Bazley's bounds for two anyons with statistics parameter 1/2 in a trap, with inverse-quartic repulsion

Two anyons in a plane gain the phase exp(iπα), α = 1/2, on exchange, and their wavefunction vanishes at contact. They have H = ½(p₁² + p₂² + r₁² + r₂²) + V in oscillator units, with V = 50/r⁴ at distance r. E is the lowest level with relative angular momentum α and an unexcited centre of mass.

Bounds are rounded outwards (lower ones down, upper ones up). Gaps come from the printed numbers.

Write the state as f(r) times the free r^(1/2) exp(−r²/4). On f, H = 5/2 + K + V, and means ⟨…⟩ have the weight r² exp(−r²/2). Here Krᵏ = k rᵏ − k(k + 1) rᵏ⁻², so Kr² = −6 + 2r². ⟨Krᵏ⟩ = 0 gives ⟨r²⟩ = 3, ⟨r⁴⟩ = 15, ⟨r⁶⟩ = 105 and ⟨r⁸⟩ = 945.

K has eigenfunctions f₀ = 1 and f₁ = 1 − (1/3)r², at 0 and 2, and ⟨f₁²⟩ = ⟨1 − (2/3)r² + (1/9)r⁴⟩ = 1 − 2 + 5/3 = 2/3. If P projects on the first n, Schwarz's inequality gives Bazley's V ≥ P(PV⁻¹P)⁻¹P. K plus this smaller operator is an n × n matrix with all other levels untouched, so its levels are lower bounds. V⁻¹ = r⁴/50 needs
⟨f₀|r⁴|f₀⟩ = ⟨r⁴⟩ = 15
⟨f₀|r⁴|f₁⟩ = ⟨r⁴ − (1/3)r⁶⟩ = 15 − 35 = −20
⟨f₁|r⁴|f₁⟩ = ⟨r⁴ − (2/3)r⁶ + (1/9)r⁸⟩ = 15 − 70 + 105 = 50.
Normalized, V⁻¹ ≈ [[0.3000, −0.4899], [−0.4899, 1.500]], which is inverted before rounding.
n = 1 gives the level 50/15 ≈ 3.333, but f₁ stays at 2, so only E − 5/2 ≥ 2.
For n = 2, inverting and adding K gives [[7.1429, 2.3328], [2.3328, 3.4286]], with lowest eigenvalue 5.28575 − √(1.85715² + 2.3328²) ≈ 2.304 < 4, so E − 5/2 ≥ 2.303.

Against the weight's r², ⟨r⁻⁴⟩ diverges, so first-order theory gives no upper bound. Here are the bounds on E − 5/2, with gaps relative to V's shift of this level, about 2.52.
n | lower | below the final upper bound
1 | 2.000 | 21%
2 | 2.303 | 8.6%
4 | 2.493 | 1.1%
8 | 2.52026 | 0.017%
16 | 2.52054 | 0.0063%
32 | 2.5206987 | 4.8×10⁻⁵%
The last step divides the gap by 0.0063/(4.8×10⁻⁵) ≈ 131. Inner projections and Rayleigh–Ritz on 24 powers of r, odd ones included and the trial ones starting at r (0.23 s), give 2.520699879 ≤ E − 5/2 ≤ 2.520699899. Altogether 5.020699879 ≤ E ≤ 5.020699899.